Consistent marginals for a spin-(½, ½, ½, 1) Heisenberg strip with four sites, two pentagons and two hexagons per cell

Each cell n ∈ ℤ has spins aₙ, bₙ, cₙ and dₙ of lengths ½, ½, ½ and 1 (ħ = 1), and

H = Σₙ [aₙ·bₙ + aₙ·cₙ + bₙ·aₙ₊₁ + cₙ·dₙ + cₙ·cₙ₊₁ + dₙ·bₙ₊₁].

Bound the ground-state energy per cell, e, by requiring a cluster's density matrix to look translation invariant.

Gaps and percentages come from the printed, rounded numbers, unless stated otherwise.

On the consecutive sites c₁, d₁, a₂, b₂, c₂, d₂, a₃ (written c₁…a₃), sharing each term equally among its copies gives

K = a₂·b₂ + a₂·c₂ + b₂·a₃ + (1/2) (c₁·d₁ + c₂·d₂) + c₁·c₂ + d₁·b₂,

whose translates add up to H. The lowest sectors of K begin at −2.721 for total spin ½ (19 multiplets), −2.77824 for 3/2 (24) and −2.474 for 5/2 (16). So e ≥ −2.7783 (bounds are verified and rounded outwards). Averaged over translations, the true state has the same reduced density matrix (marginal) on c₁d₁a₂ and c₂d₂a₃, and minimizing ⟨K⟩ under that condition raises the bound to −2.7275. To see what matters, each row below requires one more operator to have the same mean on all its copies in the cluster. Each was picked for its gain and simplicity, from up to 13 tried at that step.

operator | copies' means in the previous optimal density matrix | e ≥ | part of the full gain so far | lost if only this row is dropped (from unrounded values)
cₙ·dₙ | −0.86, −0.69 | −2.7643 | 28% | 72%
cₙ·aₙ₊₁ | 0.05, −0.05 | −2.7558 | 44% | 70%
dₙ·aₙ₊₁ | 0.25, 0.10 | −2.7280 | 99% | 55%

The multipliers of these conditions add terms that cancel between translates. Rounded, they give the certificate

K′ = a₂·b₂ + a₂·c₂ + b₂·a₃ + 0.05 c₁·d₁ + 0.95 c₂·d₂ + c₁·c₂ + d₁·b₂ + 0.5 c₁·a₂ − 0.5 c₂·a₃ + 0.35 d₁·a₂ − 0.35 d₂·a₃.

The lowest sectors of K′ begin at −2.650 for total spin ½, −2.730305 for 3/2 and −2.714 for 5/2. So e ≥ −2.7304. The last row's −2.7280 uses the multipliers before rounding, and the full −2.7275 uses all the conditions, in separate certificates.

On d₁…c₃, equal shares give −2.841, and equal marginals on d₁…c₂ and d₂…c₃ give −2.710.

operator | copies' means in the previous optimal density matrix | e ≥ | part of the full gain so far | lost if only this row is dropped (from unrounded values)
dₙ·bₙ₊₁ | −0.69, −0.95 | −2.804 | 28% | 58%
dₙ·aₙ₊₁ | 0.37, −0.06 | −2.774 | 51% | 4%
aₙ·bₙ | −0.13, −0.24 | −2.750 | 69% | 27%
{aₙ₊₁·dₙ, dₙ·cₙ₊₁} (anticommutator) | −0.18, −0.39 | −2.742 | 76% | 1%
dₙ·cₙ₊₁ | 0.06, 0.30 | −2.713 | 98% | 22%
aₙ·cₙ | −0.278, −0.290 | −2.712 | 98% | 0.9%

Rounded, the multipliers of these conditions give

K″ = a₂·b₂ + 0.7 a₂·c₂ + 0.3 a₃·c₃ + b₂·a₃ + c₂·d₂ + c₂·c₃ + 0.95 d₁·b₂ + 0.05 d₂·b₃ + 0.15 d₁·a₂ − 0.15 d₂·a₃ + 0.1 {a₂·d₁, d₁·c₂} − 0.1 {a₃·d₂, d₂·c₃} − 0.25 d₁·c₂ + 0.25 d₂·c₃.

The lowest sectors of K″ begin at −2.645 for total spin 0, −2.7123 for 1 and −2.702 for 2. So e ≥ −2.713. The last row's −2.712 uses the multipliers before rounding, and the full −2.710 uses all the conditions, in separate certificates.

Matrix-product states of bond dimension χ give e ≤ −2.338 (χ = 2), −2.516 (χ = 4), −2.561 (χ = 8), −2.576 (χ = 16) and −2.577 (χ = 32). The best product state found has −1.704, so the correlation energy is about 0.873. The table's three lower bounds impose no condition, equal means for the terms of H, and equal marginals. The gap from the third to −2.577 is given relative to the correlation energy.

best cluster tried of each length | states | no condition | terms of H | marginals | gap | time
b₁…c₂ | 96 | −3.158 | −3.158 | −3.157 | 66% | 0.09 s
c₁…a₃ | 288 | −2.7783 | −2.7643 | −2.7275 | 17% | 0.1 s
d₁…c₃ | 576 | −2.841 | −2.78801 | −2.710 | 15% | 0.2 s
d₁…d₃ | 1728 | −2.838 | −2.759 | −2.651 | 8.5% | 0.5 s
d₁…a₄ | 3456 | −2.752 | −2.696 | −2.624 | 5.4% | 2 s
a₁…c₃ | 4608 | −2.920 | −2.673 | −2.618 | 4.7% | 3 s

Hence −2.618 ≤ e ≤ −2.577. The lower bound comes from the marginals on a₁…c₃, by a separate certificate that is not printed. On a₁…c₃, operators outside H close 57% of the gap left at −2.673.

uncertified mean | optimum on 7 spins | on 11 | trial state
aₙ·bₙ | −0.255 | −0.234 | −0.272
aₙ·cₙ | −0.303 | −0.298 | −0.269
bₙ·aₙ₊₁ | −0.375 | −0.370 | −0.309
cₙ·dₙ | −0.800 | −0.835 | −0.866
cₙ·cₙ₊₁ | −0.234 | −0.127 | −0.084
dₙ·bₙ₊₁ | −0.760 | −0.755 | −0.777
cₙ·aₙ₊₁ | −0.029 | −0.031 | −0.063
dₙ·aₙ₊₁ | 0.231 | 0.192 | 0.266

The optimum has entropy 2.27 bits on c₁…a₃ but 2.56 on c₁d₁a₂, a drop that no translation-invariant state can have. On a₁…c₃ the drop is 0.76 bits.